Ground-state energy in 3 dimensions of matter with the exponential repulsion exp(−7r)

Identical classical particles lie in 3 dimensions at mean density 1, with the pair energy v(r) = exp(−7r). Bound e₀, the infimum of the energy per particle e over all periodic configurations, with any cell and any number of particles in it.

Bounds are rounded outwards (lower ones down, upper ones up). Gaps come from the printed bounds, and shares of the slack are rounded so that they add up.

The potential is a mixture of Gaussians, v = ∫ exp(−τr²) dμ with dμ = 3.5 exp(−12.25/τ) dτ/√(πτ³). Each is positive and has a positive transform, so it contributes at least the larger of 0 and [(π/τ)^(3/2) − 1]/2. So split v at τ = π into the narrow part s and the wide part w, with ŵ(k) = ∫₀^π (π/τ)^(3/2) exp(−π²k²/τ) dμ. Poisson summation gives
e = b + ½ Σ n s(r) + ½ Σ m ŵ(k),
where n is the mean number of partners at distance r, m ≥ 0 is the Bragg intensity at |k| > 0 (1 for each reciprocal vector of a lattice), and transforms use exp(−2πik·x). Both sums are nonnegative, as in Onsager's argument, so e₀ ≥ b = [ŵ(0) − w(0)]/2 ≈ (0.00727171 − 0.0052287)/2, which rounds down to 0.00102150.

Crystals, with both sums taken over all shells and their tails bounded:
crystal | first two r (n) | ½ Σ n s | first two k (m) | ½ Σ m ŵ | e, at most
fcc | 1.122 (12), 1.587 (6) | 0.00098521 | 1.091 (8), 1.26 (6) | 0.00037571 | 0.0023825
ideal hcp | 1.122 (12), 1.587 (6) | 0.00098524 | 1.029 (1.5), 1.091 (2) | 0.00037589 | 0.0023827
bcc | 1.091 (8), 1.26 (6) | 0.00100543 | 1.122 (12), 1.587 (6) | 0.00037339 | 0.0024004
A15 | 1 (1.5), 1.118 (6) | 0.00106852 | 1 (1.5), 1.118 (6) | 0.00039019 | 0.0024803
simple cubic | 1 (6), 1.414 (12) | 0.001539494 | 1 (6), 1.414 (12) | 0.000502413 | 0.0030635
diamond | 0.866 (4), 1.414 (12) | 0.00317484 | 0.866 (4), 1.414 (12) | 0.00082252 | 0.0050189

The sums can't both be small. For any radial Schwartz function g, Σ n g(r) − Σ m ĝ(k) = ĝ(0) − g(0), so g ≤ s and ĝ ≥ −ŵ give Cohn and Kumar's bound e₀ ≥ b + [ĝ(0) − g(0)]/2. One shell, the same in r and k, satisfies this identity for every cubic in x = πr² times e⁻ˣ if 8x² − 42x + 35 = 0 and n = m = eˣ/((4/3)x − 1). The larger root is x = 4.211, so r = 1.1578 and n = 14.61. A cubic can thus gain at most (14.61/2)(0.0001175 + 4.635×10⁻⁵), which rounds up to 0.00120. With x = πr² and y = πk², the transform takes x, x², x³ times e⁻ˣ to 1.5 − y, 3.75 − 5y + y², 13.125 − 26.25y + 10.5y² − y³ times e⁻ʸ. So
g = (0.002345 + 0.001047x + 0.0009697x² − 0.0002148x³) e⁻ˣ has
ĝ = (0.004732625 − 0.000257y − 0.0012857y² + 0.0002148y³) e⁻ʸ.
Interval arithmetic proves both inequalities for this pair, which gains 0.0011938125: e₀ ≥ 0.00221.

Optimized polynomials, verified in the same way. Gaps are relative to the upper bound. The shells (uncertified) are the first with a weight over 0.001 in the relaxed optimum, the cheapest n, m ≥ 0 that obey Poisson's formula to that degree. No configuration need have them.
degree | r (n) | k (m) | lower bound | gap | seconds
3 | 1.158 (14.6) | 1.158 (14.6) | 0.002218 | 6.9% | 0.1
7 | 1.144 (13.5), 1.918 (33.5) | 1.144 (13.5), 1.918 (33.5) | 0.002282 | 4.2% | 0.2
11 | 1.142 (13.4), 1.886 (27.8) | 1.142 (13.4), 1.886 (27.8) | 0.0022875 | 4.0% | 0.2
19 | 1.142 (13.4), 1.871 (25) | 1.142 (13.4), 1.871 (25) | 0.0022894 | 3.9% | 0.3
31 | 1.142 (13.4), 1.871 (24.9) | 1.142 (13.4), 1.871 (24.9) | 0.0022894 | 3.9% | 0.5
So 0.0022894 ≤ e₀ ≤ 0.0023825.

On the fcc crystal, the slack n (s − g)/2 or m (ŵ + ĝ)/2 of the last g is shared as 6.5% at r = 1.122, 28.7% at r = 1.587, 1.1% at r = 1.944, 23.2% at k = 1.091, 35.9% at k = 1.26, 2.6% at k = 1.782 and 2.0% farther out.

With the g of degree 31, Σ n (s − g) is at most twice the gap of 9.31×10⁻⁵ in any configuration at least as good as the best crystal here. For r ≤ 0.9, s − g ≥ 0.0005, so a particle averages at most 0.38 partners there, where an ideal gas has 3.1.